The one-dimensional exponential model of H₄⁺

Three electrons on a continuous line repel by w(r) = exp(−r/3), in atomic units. Fixed nuclei of charges 1, 1, 1 and 1 at x = −4.25, −1.25, 0.25 and 4.25 attract each with v(x) = −exp(−|x + 4.25|/3) − exp(−|x + 1.25|/3) − exp(−|x − 0.25|/3) − exp(−|x − 4.25|/3). E is the lowest quartet, and E′ the second quartet. Nuclear repulsion is not included.

Bounds, including those on v and orbital energies, are rounded outwards (lower ones down, upper ones up). Gaps come from the printed numbers.

Cutting the line at ±14 with Neumann conditions can only lower E, and v ≥ −0.064 outside. With one, two or three electrons out there, their repulsion dropped and the rest bounded as below, the energy is at least −2.997 − 0.064 = −3.061, −1.871 − 2 × 0.064 = −1.999 or −3 × 0.064 = −0.192. So a lower bound for |x| < 14 holds on the whole line, up to −3.061.

At the nuclei, v(−4.25) = −1 − exp(−1) − exp(−1.5) − exp(−17/6) = −1.650, v(−1.25) = −exp(−1) − 1 − exp(−0.5) − exp(−11/6) = −2.134, v(0.25) = −exp(−1.5) − exp(−0.5) − 1 − exp(−4/3) = −2.093 and v(4.25) = −exp(−17/6) − exp(−11/6) − exp(−4/3) − 1 = −1.482. Inside the cuts, orbitals 1 to 6 have energies of at least −1.871, −1.501, −1.282, −1.100, −0.833, −0.609. Dropping w gives E ≥ −1.871 − 1.501 − 1.282 = −4.654.

A preliminary trial state gives E ≤ −3.79. Bazley's inequality w ≥ P[P(w + c)⁻¹P]⁻¹P − c holds for any projection P and shift c > 0. If P keeps the orbital products with energy under the cutoff −3.79 + 3c, all others stay at or above −3.79, and a finite matrix gives the bound. Projected singly, the pairs in the orbitals (1,2,3), even or odd under exchange, would trade means for harmonic means:
pair | number | ⟨w⟩ | 1/⟨1/(w + 0.1)⟩ − 0.1
(1,2) odd | 1 | 0.517 − 0.097 ≈ 0.420 | 0.369
(1,3) odd | 1 | 0.381 − 0.029 ≈ 0.352 | 0.300
(2,3) odd | 1 | 0.392 − 0.128 ≈ 0.264 | 0.188
First order is about −4.654 + 0.420 + 0.352 + 0.264 ≈ −3.618. The cutoff −3.49 keeps 15 quartets and gives −3.796. The best trial state's main configurations in the first eight orbitals have these uncertified weights.
orbitals | energy | in that matrix's lowest state | in the best trial state
(1,2,3) | −1.871 − 1.501 − 1.282 = −4.654 | 0.6382 | 0.6285
(1,3,4) | −1.871 − 1.282 − 1.100 = −4.253 | 0.1949 | 0.1980
(1,2,4) | −1.871 − 1.501 − 1.100 = −4.472 | 0.0886 | 0.0892
(1,2,5) | −1.871 − 1.501 − 0.833 = −4.205 | 0.0628 | 0.0642
(1,4,5) | −1.871 − 1.100 − 0.833 = −3.804 | 0.0081 | 0.0090
(1,3,6) | −1.871 − 1.282 − 0.609 = −3.762 | 0.0034 | 0.0037
(2,3,4) | −1.501 − 1.282 − 1.100 = −3.883 | 0.0017 | 0.0022
all others | – | 0.0023 | 0.0052

Rayleigh–Ritz with walls at ±14 gives upper bounds, and gaps are relative to w's effect, 0.861.
c | cutoff | Neumann states | lower | upper | gap | time
0.1 | −3.49 | 15 | −3.7960 | −3.7896 | 0.74% | 30 ms
0.3 | −2.89 | 47 | −3.79389 | −3.79314 | 0.087% | 40 ms
0.7 | −1.69 | 201 | −3.79355 | −3.79342 | 0.015% | 60 ms
1.5 | 0.71 | 1005 | −3.793476 | −3.793453 | 0.0027% | 0.44 s
So −3.793476 ≤ E ≤ −3.793453. The trial state has ⟨Σw⟩ ≈ 0.717 and largest natural occupations 0.999, 0.997, 0.996, 0.004, with 0.83, 0.61, 0.66 and 0.90 electrons nearest to x = −4.25, −1.25, 0.25 and 4.25.

The same method encloses the other state.
state | bound without w (inside the cuts) | main orbitals and weight | lower | upper | minus E
second quartet | −4.472 | (1,2,4), 63% | −3.523747 | −3.523705 | [0.269706, 0.269771]

Moving the four nuclei gives:
spacings | nuclear repulsion | that plus E | E′ − E
2, 0.5, 3 | 2.6337 | [−1.78766, −1.78745] | [0.35631, 0.35674]
2.5, 1, 3.5 | 2.0940 | [−2.00567, −2.00555] | [0.31965, 0.31993]
3, 1.5, 4 | 1.6798336 | [−2.113643, −2.113619] | [0.269706, 0.269771]
3.5, 2, 4.5 | 1.3581 | [−2.15957, −2.15952] | [0.22375, 0.22388]
4.5, 3, 5.5 | 0.9049 | [−2.16401, −2.16398] | [0.15560, 0.15570]
The total falls at each step outwards.